How much frustration a ferromagnet on a five-coordinated tetragonal net survives, J = (J₁, −1, −0.25)

Spins 1/2 sit on an infinite five-coordinated tetragonal net. Its 3D cell has eight sites (A1 to A8), and A3(−1,−1,0) is A3 shifted by (−1,−1,0) cells. Each cell's 20 bonds form three symmetry classes:
class 1, J₁ > 0: A1–A3(−1,−1,0), A2–A6(−1,1,0), A4–A8(0,1,0), A5–A7 (making dimers)
class 2, J₂ = −1: A1–A2, A1–A6, A2–A3, A3–A6, A4–A5(0,0,1), A4–A7(1,1,1), A5–A8(1,0,−1), A7–A8(0,−1,−1) (making squares)
class 3, J₃ = −0.25: A1–A8, A1–A8(0,−1,0), A2–A5, A2–A5(−1,0,0), A3–A4, A3–A4(0,−1,0), A6–A7, A6–A7(1,0,0) (making chains)
H = Σ J Sᵢ·Sⱼ counts each bond once, with ħ = 1. Bound J₁*, the largest J₁ at which the fully polarized state is a ground state.

Bounds are rounded outwards (lower ones down, upper ones up), and a tiny safety margin can shift even round values. Gaps come from the printed bounds.

Let p₁, p₂, p₃ average the singlet projector Π = 1/4 − S·S by class. A cell's energy exceeds the polarized state's by −4J₁p₁ + 8p₂ + 2p₃. Three spins obey aΠ₁₂ + bΠ₂₃ ≥ Π₁₃/(1/a + 1/b) for a, b > 0, like conductances in series. The path A1–A8(0,−1,0)–A7(0,0,1)–A4(−1,−1,0)–A3(−1,−1,0) spans a class-1 bond. Sharing each ferromagnetic coupling among that path's symmetry copies gives 1 to each of its two class-2 bonds and 1/4 to each of its two class-3 bonds. So J₁* ≥ 1/(2 × 1 + 2 × 4) = 1/10.

To test magnons of long wavelength, tilt the spins by small angles proportional to u = 0, 1, 1, 5, 6, 0, −5, −4 on A1, A2, A3, A4, A5, A6, A7, A8, growing by 10, 0 and 0 per cell along the axes. A bond's Π is then proportional to (Δu)², and by class Σ(Δu)² is 2 × 9² + 2 × 11² = 404, 4 × 1² = 4 and 4 × 4² + 4 × 5² = 164. So J₁* ≤ (4 + 0.25 × 164)/404 = 45/404 < 0.112.

A search for compact bound states of two, three or four magnons found none that beats one magnon.

Spread the coefficients of −4J₁p₁ + 8p₂ + 2p₃ over a cluster to make an operator W, perhaps with added terms whose weights cancel over equivalent places. If W ≥ 0, then summing its symmetry copies shows that no state lies below the polarized one, so J₁* ≥ J₁. Here is one of 24 clusters tried with tuned weights, the best trade-off of bound and simplicity in its size range:
I, a class-1 bond with two of its eight neighbours and two further sites: A1, A3(−1,−1,0), A8(0,−1,0), A4(−1,−1,0), A7(0,0,1), A5(−1,−1,1)
The table has the best J₁ at which a search by Newton's method certified each, to 0.001, with the number of free weights in brackets.
cluster | sites | equal weights | tuned weights | added pair terms | added four-site terms | gap relative to 0.112 | seconds
I | 6 | 0.099 | 0.099 (1) | 0.110 (2) | 0.110 (3) | 1.8% | 0.2

At J₁ = 0.09, number the sites of I from 1 to 6 and share out these weights evenly:
Π, class 1, total −0.36: −0.36 over 1–2
Π, class 2, total 8: 4 over 3–5, 4–6; 4 over 3–6, 4–5
Π, class 3, total 2: 2 over 1–3, 2–4
Interval Cholesky factorization proves W ≥ 0.038 outside the polarized multiplet, where it vanishes, so J₁* ≥ 0.09. The table's 0.099 comes from a separate certificate at that J₁, with equal weights.

The best lower bound is the table's entry for I with added pair terms, whose certificate isn't printed. So 0.110 ≤ J₁* ≤ 0.112. The two sides are only 0.002 apart.